An acceptor in a cubic valence band

The Luttinger parameters are γ₁ = 1, γ₂ = 0.1 and γ₃ = 0.3. With spin-3/2 matrices J, in effective atomic units, H = 0.625p² − 0.1Σ_a p_a²J_a² − 0.3Σ_(a<b) p_ap_b(J_aJ_b + J_bJ_a) − 1/r. Enclose E, the lowest level with F_z = L_z + J_z ≡ 1/2 mod 4 and odd parity, in the 3D continuum.

Bounds, including intermediate ones, are rounded outwards (lower ones down, upper ones up). Gaps and percentages come from the printed numbers.

The bands' inverse masses are 0.8 and 1.2 along [001], and 0.4 and 1.6 along [111]. The kinetic energy is ½p·Gp for a 12×12 matrix G, whose symmetric choice has eigenvalues 0.05756 (×4), 1.042 (×4), 1.7 (×2) and 2.1 (×2). The momenta commute, so −0.27iε_abc J_c + 0.27iε_abc J_c³ can be added to G_ab for free, which makes them 0.3920 (×4), 0.4043 (×4), 1.59875 (×2) and 2.80875 (×2).

The kinetic energy is at least 0.1955p², and the sector's lowest Coulomb level has n = 2, so E ≥ −1/(2·0.391·2²) ≥ −0.3197. From above, the trial function r e^(−λr) with nℓ, m, spin = 2p, 1, −1/2 has ⟨H⟩ = 0.48λ² − 0.5λ, and λ = 0.52 gives E ≤ −0.1302.

To prove E ≥ ε, show that H − ε has no negative eigenvalue. For a share t of the kinetic energy, write H − ε = [t(p² + λ²)/2 − 1/r] + W. The bracket is diagonal in the Sturmians, which are Coulomb functions with the common exponent λ and ⟨1/r⟩ = 1. Its entries are tλn − 1, with n = radial nodes + ℓ + 1, so only the first few are negative. W is a sum of squares ‖Xψ‖². Projecting each Xψ on a few Sturmians can only lower it, and leaves a finite matrix (Bazley–Fox).

Now every square is projected on n ≤ N + 1 and ℓ ≤ max ℓ + 1. The upper bound is Rayleigh–Ritz's on n ≤ N, with its own λ, and both are checked in interval arithmetic.
N | max ℓ | functions | λ | t | lower | upper | gap/binding | seconds, given λ
2 | 1 | 3 | 1.1 | 0.39 | −0.248 | −0.200 | 0.21 | 0.09
3 | 2 | 6 | 1.1 | 0.39 | −0.244 | −0.200 | 0.19 | 0.09
4 | 3 | 16 | 1.1 | 0.38 | −0.2328 | −0.2275 | 0.023 | 0.1
6 | 5 | 47 | 1.5 | 0.2 | −0.23041 | −0.22964 | 0.0033 | 0.1
8 | 6 | 89 | 1.5 | 0.2 | −0.23020 | −0.22989 | 0.0013 | 0.2
11 | 7 | 212 | 1.5 | 0.2 | −0.230080 | −0.230042 | 1.7e-4 | 0.3
15 | 8 | 356 | 2 | 0.11 | −0.2300612 | −0.2300472 | 6.1e-5 | 0.6
19 | 9 | 690 | 2.5 | 0.073 | −0.2300557 | −0.2300544 | 5.7e-6 | 2
The binding energy obeys 0.2300544 ≤ −E ≤ 0.2300557, and relative gaps use its lower end. The earlier lower bound falls short of the best upper one by 39% (G's least eigenvalue).

At N = 11 and ε = −0.230080, W = ½p·(G − 0.2)p + 0.00508.

Keeping only the lowest angular momenta, at N = 11 and the same λ, with t searched afresh:
max ℓ | its weight in ψ at N = 19 (uncertified) | lower | upper
1 | 0.9440 | −0.250 | −0.200
3 | 0.0527 | −0.2312 | −0.2281
5 | 0.0031 | −0.230142 | −0.22992

The best Ritz function's moments (uncertified), with the first trial's in brackets, are ⟨1/r⟩ ≈ 0.460 (0.260), ⟨r⟩ ≈ 2.75 (4.81), ⟨p²⟩ ≈ 0.908 (0.270), ⟨J_z⟩ ≈ 0.665 (−0.500) and ⟨J_z²⟩ ≈ 1.22 (0.250).

Other levels, bounded the same way:
sector | level | lower | upper | level − E ≥ | ≤
F_z ≡ 3/2 mod 4, even | 1 | −0.64133 | −0.64095 | −0.41128 | −0.41089
F_z ≡ 1/2 mod 4, even | 1 | −0.64133 | −0.64095 | −0.41128 | −0.41089
F_z ≡ 3/2 mod 4, odd | 1 | −0.23007 | −0.23004 | −0.00002 | 0.00002

Varying a factor on γ₂ and γ₃:
factor | binding at least | at most
0.3 | 0.14225 | 0.14226
0.6 | 0.16816 | 0.16817
0.9 | 0.20989 | 0.20992
1 | 0.23005 | 0.23006